12 particles with the screened vortex repulsion K₀(2r) in a periodic 2D cell

12 identical classical particles lie in a periodic cell of area 12, which is a √3 : 2 rectangle. They and their images interact by v(r) = K₀(2r). Enclose e₀, the least value of the energy per particle e.

Bounds, including the one on the difference from the infinite crystal, are rounded outwards (lower ones down, upper ones up). Gaps come from the printed bounds.

The edges are 3.224, 3.722, and the wave exp(2πik·x) with indices (n₁ n₂) has k² = q/41.569, where q = 4n₁² + 3n₂². Take Ewald's split v = s + w with s = ∫ exp(−τr²) exp(−1/τ) dτ/(2τ) over τ > π, and let a hat denote the Fourier transform. Then e = b + ½ Σ s(r) + ½ Σ m ŵ(k). The first sum is over a particle's partners and images, averaged over particles, and the second over k ≠ 0, with m = |Σ exp(2πik·x)|²/144. The constant is b = [ŵ(0) − w(0)]/2 = 0.3557348741. Both sums are nonnegative, so e₀ ≥ 0.3557.

A Bravais lattice fits if its reciprocal basis has integer indices with determinant ±12. The best found are:
basis | q | first three r (partners) | ½ Σ s | ½ Σ m ŵ | e, at most
(3 2) (0 4) | 48, 48 | 1.075 (6), 1.861 (6), 2.149 (6) | 0.0068520850 | 0.0073513677 | 0.369938327
(2 3) (2 −3) | 43, 43 | 1.017 (4), 1.241 (2), 1.612 (2) | 0.00787 | 0.00848 | 0.37209
(3 1) (0 4) | 39, 48 | 0.969 (2), 1.075 (2), 1.231 (2) | 0.00826 | 0.00892 | 0.37292
(3 0) (1 4) | 36, 52 | 0.931 (2), 1.118 (2), 1.241 (2) | 0.00935 | 0.01013 | 0.37522
None of 304 numerical descents beats the first.

Following Delsarte and Yudin, move a function g(x) = Σ g_k cos(2πk·x)/12 from the first sum to the second. Both stay nonnegative if g lies below s summed over images and g_k ≥ −ŵ(k), and the bound rises by [g₀ − g(0)]/2. Linear programs find g, and Taylor bounds on boxes prove the inequality. Gaps are relative to the 0.0142 between b and the upper bound. Unused waves have g_k = 0, so their ½ Σ m ŵ is dropped, which is listed for the best trial on the same scale. The relaxed (dual) optimum can give an unused wave an impossible m ≤ −0.002, and the first with k² < 5.5 is named.
q up to | waves | lower bound | gap | dropped | violated | seconds
12 | 10 | 0.3580 | 84% | 52% | m(1 2) = −0.41 | 0.1
27 | 22 | 0.36153 | 59% | 52% | m(2 2) = −0.39 | 0.1
43 | 40 | 0.36257 | 52% | 52% | – | 0.2
91 | 86 | 0.36993644 | 0.013% | under 0.1% | – | 0.4 (second of two passes)
139 | 122 | 0.36993644 | 0.013% | under 0.1% | – | 0.1
208 | 194 | 0.369938314 | 9.2×10⁻⁵% | under 0.1% | – | 0.2 (second of two passes)
So 0.369938314 ≤ e₀ ≤ 0.369938327. The smallest gaps also reflect the solver's tolerance, which tightens from row to row.

Some waves of the best certificate, with m averaged over those related by symmetry (uncertified; 0 means zero within the solvers' tolerance):
indices | number | q | k | ŵ | ŵ + g_k | m, relaxed | m, trial
(0 1) | 2 | 3 | 0.269 | 0.532 | 0.539 | 0 | 0
(1 0) | 2 | 4 | 0.310 | 0.433 | 0.437 | 0 | 0
(1 1) | 4 | 7 | 0.410 | 0.253 | 0.252 | 0 | 0
(0 2) | 2 | 12 | 0.537 | 0.120 | 0.113 | 0 | 0
(1 2) | 4 | 16 | 0.620 | 0.0711 | 0.0626 | 0 | 0
(2 0) | 2 | 16 | 0.620 | 0.0711 | 0.0615 | 0 | 0
(2 1) | 4 | 19 | 0.676 | 0.0493 | 0.0397 | 0 | 0
(0 3) | 2 | 27 | 0.806 | 0.0200 | 0.0106 | 0 | 0
(2 2) | 4 | 28 | 0.821 | 0.0180 | 0.00874 | 0 | 0
(1 3) | 4 | 31 | 0.864 | 0.0131 | 0.00475 | 0 | 0
(3 0) | 2 | 36 | 0.931 | 0.00788 | 0.00056 | 0 | 0
(3 1) | 4 | 39 | 0.969 | 0.00584 | 3.4×10⁻⁶ | 0 | 0
(2 3) | 4 | 43 | 1.017 | 0.00395 | 3.0×10⁻⁶ | 0 | 0
(0 4) | 2 | 48 | 1.075 | 0.00245 | 0 | 1 | 1
(3 2) | 4 | 48 | 1.075 | 0.00245 | 0 | 1 | 1
(1 4) | 4 | 52 | 1.118 | 0.00168 | 2.9×10⁻⁶ | 0 | 0
(3 3) | 4 | 63 | 1.231 | 0.000613 | 4.4×10⁻⁶ | 0 | 0
(2 4) | 4 | 64 | 1.241 | 0.000560 | 0.00011 | 0 | 0
(4 0) | 2 | 64 | 1.241 | 0.000560 | 9.6×10⁻⁶ | 0 | 0
(4 1) | 4 | 67 | 1.270 | 0.000427 | 6.5×10⁻⁵ | 0 | 0

The infinite triangular crystal has e = 0.369938327. The trial matches that, and nothing in this cell is more than 1.3×10⁻⁸ lower.